Rydberg blockade on a 10-site patch of the honeycomb lattice, at detuning Δ = 2

10 atoms sit on a triangular grid of spacing 1 (dots are empty):
   .   1   .
 2   .   3   4
   5   6   .
 7   .   8   9
   .  10   .
A radius of 1.9 blockades 24 pairs: 1–2, 1–3, 1–4, 1–6, 2–5, 2–6, 2–7, 3–4, 3–5, 3–6, 3–8, 4–6, 4–9, 5–6, 5–7, 5–8, 6–7, 6–8, 6–9, 6–10, 7–10, 8–9, 8–10, 9–10. No such pair may be doubly excited. In units of half the Rabi frequency, H = −Σ σˣᵢ − Δk on the allowed configurations, where k counts excited atoms and Δ = 2. Bound the lowest energy E₀.

Bounds, including those on Hψ/ψ, ⟨k⟩ and the cliques' levels, are rounded outwards (lower ones down, upper ones up). Widths come from the printed bounds.

Keeping the blockade only inside the cliques {1,3,4}, {2,5,6,7}, {8,9,10} enlarges the space, which can only lower the energy. Each clique is then a superatom whose drive grows as √size, with lowest level −(2 + √(4 + 4×4))/2 > −3.237 and −(2 + √(4 + 4×3))/2 = −3, so E₀ ≥ −3.237 − 2×3 = −9.237.

Off-diagonal elements are ≤ 0, so E₀ ≥ min Hψ/ψ for any ψ > 0 (Barta). The N(k) configurations with k excitations leave at most F(k) atoms free to be excited. Take ψ = 0.92ᵏ. Then Hψ/ψ (last column) is lowest for an excited set that leaves the most free:
k | N | such a set | its free atoms | F | −k/0.92 − 2k − 0.92F ≥
0 | 1 | {} | {1…10} | 10 | −9.2
1 | 10 | {1} | {5,7,8,9,10} | 5 | −7.69
2 | 21 | {1,5} | {9,10} | 2 | −8.02
3 | 11 | {1,5,9} | {} | 0 | −9.27
So this ψ gives E₀ ≥ −9.27. From above, ψ = 1.3ᵏ weights the rows by N×1.69ᵏ ≈ 1, 16.9, 60.0, 53.1. The unrounded weights give ⟨k⟩ ≥ 2.261, so E₀ ≤ −(2 + 2/1.3)⟨k⟩ ≤ −8.00.

Now let ψ be any function of k. Barta gives E₀ ≥ −8.41 if every ratio r(k) = ψ(k+1)/ψ(k) has F(k)r(k) ≤ 8.41 − 2k − k/r(k−1). Rounding each down:
  r(0) = 8.41/10 → 0.841
  r(1) = (8.41 − 2 − 1/0.841)/5 → 1.044
  r(2) = (8.41 − 4 − 2/1.044)/2 → 1.247
and finally 8.41 − 6 − 3/1.247 ≈ 0.0042 ≥ 0. This is a tridiagonal eigenproblem with squared off-diagonals (k+1)F(k) = 10, 10, 6. Rayleigh's upper bound replaces F(k) by its mean (k+1)N(k+1)/N(k), giving 10, 2²×21/10 ≈ 8.40, 3²×11/21 ≈ 4.71.

Or each excited atom brings its own factor:
atoms | neighbours | factor | true occupation ≈
1, 2, 4, 7, 9, 10 | 1: {2,3,4,6} | 0.99 | 0.28
3, 5, 8 | 3: {1,4,5,6,8} | 0.99 | 0.19
6 | 6: {1…5,7,8,9,10} | 0.14 | 0.001
Of the 43 configurations, none is worse than the first of these three:
  {6} excited, none free: −2 − 1/0.14 ≥ −9.143
  none excited, all free: −9×0.99 − 0.14 ≥ −9.050
  {2,4,8} excited, none free: −6 − 3/0.99 ≥ −9.031
So E₀ ≥ −9.143, against −9.27 with one factor.

Barta's and Rayleigh's bounds, each optimized separately, with parameters counted after symmetry and widths relative to the 2.1712 that driving provably gains below −6:
  ψ(k), from the two tridiagonal eigenvalues (3 parameters): [−8.4080, −8.0487], 17%
  a factor per excited atom (3 parameters): [−9.0359, −8.0714], 44%
  × a function of k (5 parameters): [−8.3935, −8.1186], 13%
  × a factor per free atom (7 parameters): [−8.2511, −8.1698], 3.7%
  × pair factors at distance 2 in the blockade graph (8 parameters): [−8.2503, −8.1698], 3.7%
  eigenvector (all 43 configurations): [−8.1713, −8.1712]

Eigenvectors also give E₀ ≥ −7.6212 at Δ = 1.75 and −8.7463 at 2.25. By concavity in Δ, the ground state's ⟨k⟩ lies between 4(8.1712 − 7.6212) = 2.2 and 4(8.7463 − 8.1712) = 2.3004. So a measurement finds one of the 11 maximum independent sets with probability ≥ ⟨k⟩ − 2 ≥ 0.2 (numerically 0.44).